Stability against breakup of a biexciton with hole masses 1.5 and 1 and electron masses 2 and 1.5 in a plane

Four point charges move in a continuous plane, with H = Σ pᵢ²/2mᵢ + Σᵢ<ⱼ qᵢqⱼ/rᵢⱼ and ħ = 1. Particles 1 to 4 have charges −1, +1, −1, +1 and masses 2, 1.5, 1.5, 1. E is the bottom of the spectrum, at zero total momentum. Labels such as 12 name groups of particles. Is there a bound state, and by how much?

All bounds are rounded outwards (lower ones down, upper ones up), with T and the required −V rounded up. Percentages come from the printed numbers and, except the first trial function's, are rounded down.

By the HVZ theorem the continuum starts at the lowest breakup into two fragments. A trial energy proves binding only against lower bounds on those. A fragment with no attraction counts as 0, and a pair with attraction −g/r and ν = 1/mᵢ + 1/mⱼ has −2g²/ν. Triples are bounded below by a verified local energy (Barta) or by their pairs. Upper bounds come from Gaussians or from their own breakups. Rounded outwards:
12: g = 1, ν = 7/6, energy [−1.7143, −1.7142]
14: g = 1, ν = 1.5, energy [−1.3334, −1.3333]
23: g = 1, ν = 4/3, energy −1.5
34: g = 1, ν = 5/3, energy −1.2
123: [−1.8387, −1.8237], at least 6.3% below its pair 12
124: [−1.7717, −1.7596], at least 2.6% below its pair 12
134: [−1.4554, −1.4442], at least 8.3% below its pair 14
234: [−1.5616, −1.5511], at least 3.4% below its pair 23

The breakups are:
fragments | their charges | energy
12 + 34 | 0, 0 | [−2.9143, −2.9142]
14 + 23 | 0, 0 | [−2.8334, −2.8333]
123 + 4 | −1, +1 | [−1.8387, −1.8237]
124 + 3 | +1, −1 | [−1.7717, −1.7596]
234 + 1 | +1, −1 | [−1.5616, −1.5511]
134 + 2 | −1, +1 | [−1.4554, −1.4442]
13 + 24 | −2, +2 | 0
The lowest is 12 + 34.

A first trial function is exp(−Σ aᵢⱼrᵢⱼ²), with a₁₂ = 1.2, a₁₄ = 0.0047, a₂₃ = 0.0060, a₃₄ = 0.56 and the rest zero. Its kinetic energy is Σaν ≈ (1.2 × 7/6 + 0.0047 × 1.5 + 0.0060 × 4/3 + 0.56 × 5/3) ≈ 2.35. Each ⟨1/r⟩ is √(2π/Ω), where Ω is the pair's resistance in a network of conductances aᵢⱼ: Ω₁₂ = 0.8315, Ω₁₃ = 94.06, Ω₁₄ = 94.28, Ω₂₃ = 93.96, Ω₂₄ = 94.18, Ω₃₄ = 1.777. The potential energy is −2.749 + 0.2585 − 0.2582 − 0.2586 + 0.2583 − 1.880 ≈ −4.63. The total, about −2.28, is 22% short of −2.9143.

Sums of such Gaussians, with every aᵢⱼ locally optimized as a random search adds terms, under a growing cap on their widths, give in ball arithmetic the upper bounds U. Margins are relative, and rounded down.
Gaussians | U | margin below −2.9143 | seconds
1 | −2.21 | −24.2% | 0.04
3 | −2.67 | −8.39% | 0.1
8 | −2.92 | 0.195% | 0.3
20 | −3.1120 | 6.78% | 0.7
60 | −3.1528 | 8.18% | 1.8
200 | −3.1577 | 8.35% | 9.6
With one Gaussian, this search didn't improve on the function above.

U first passes −2.9143 with eight Gaussians. The system is bound, by at least 0.243. A separate splitting of H into triples gives E ≥ −3.752, so the binding energy is at most 0.838.

In the last trial state (⟨1/r⟩ is rounded so as to raise the energy, and ⟨r⟩ is uncertified):
pairs | qᵢqⱼ | ⟨1/r⟩ | ⟨r⟩ | ⟨r⟩ of the pair alone
12 | −1 | 2.6498 | 0.820 | 0.583
13 | +1 | 1.2438 | 1.23 | –
14 | −1 | 1.9840 | 1.05 | 0.750
23 | −1 | 2.1716 | 0.985 | 0.667
24 | +1 | 1.2202 | 1.29 | –
34 | −1 | 1.9737 | 1.01 | 0.833
Its potential energy is thus V ≤ −6.3151, and its kinetic energy is found to be T ≤ 1.3504/m₁ + 1.4176/m₂ + 1.0142/m₃ + 0.86137/m₄. For other masses the same state, best dilated, gives E ≤ −V²/(4T). That proves binding if it's below each breakup whose fragments don't have opposite charges, since a 1/r tail binds any that do. For example:
change | T | E ≤ | those breakups ≥ | verdict
m₁ × 0.8 | 3.3266 | −2.997 | −2.749 (12 + 34) | bound
m₁ × 1.25 | 3.0228 | −3.298 | −3.075 (12 + 34) | bound
m₂ × 0.8 | 3.3941 | −2.937 | −2.700 (12 + 34) | bound
m₂ × 1.25 | 2.9688 | −3.358 | −3.136 (12 + 34) | bound
m₃ × 0.8 | 3.3269 | −2.996 | −2.806 (12 + 34) | bound
m₃ × 1.25 | 3.0226 | −3.298 | −3.019 (12 + 34) | bound
m₄ × 0.8 | 3.3732 | −2.955 | −2.758 (12 + 34) | bound
m₄ × 1.25 | 2.9855 | −3.339 | −3.078 (12 + 34) | bound
At the original masses it's enough that −V ≥ 6.0673 > √(4 × 3.1578 × 2.9143). The repulsions add up to at most 2.464 and can only raise thresholds, so they could all be 10% stronger.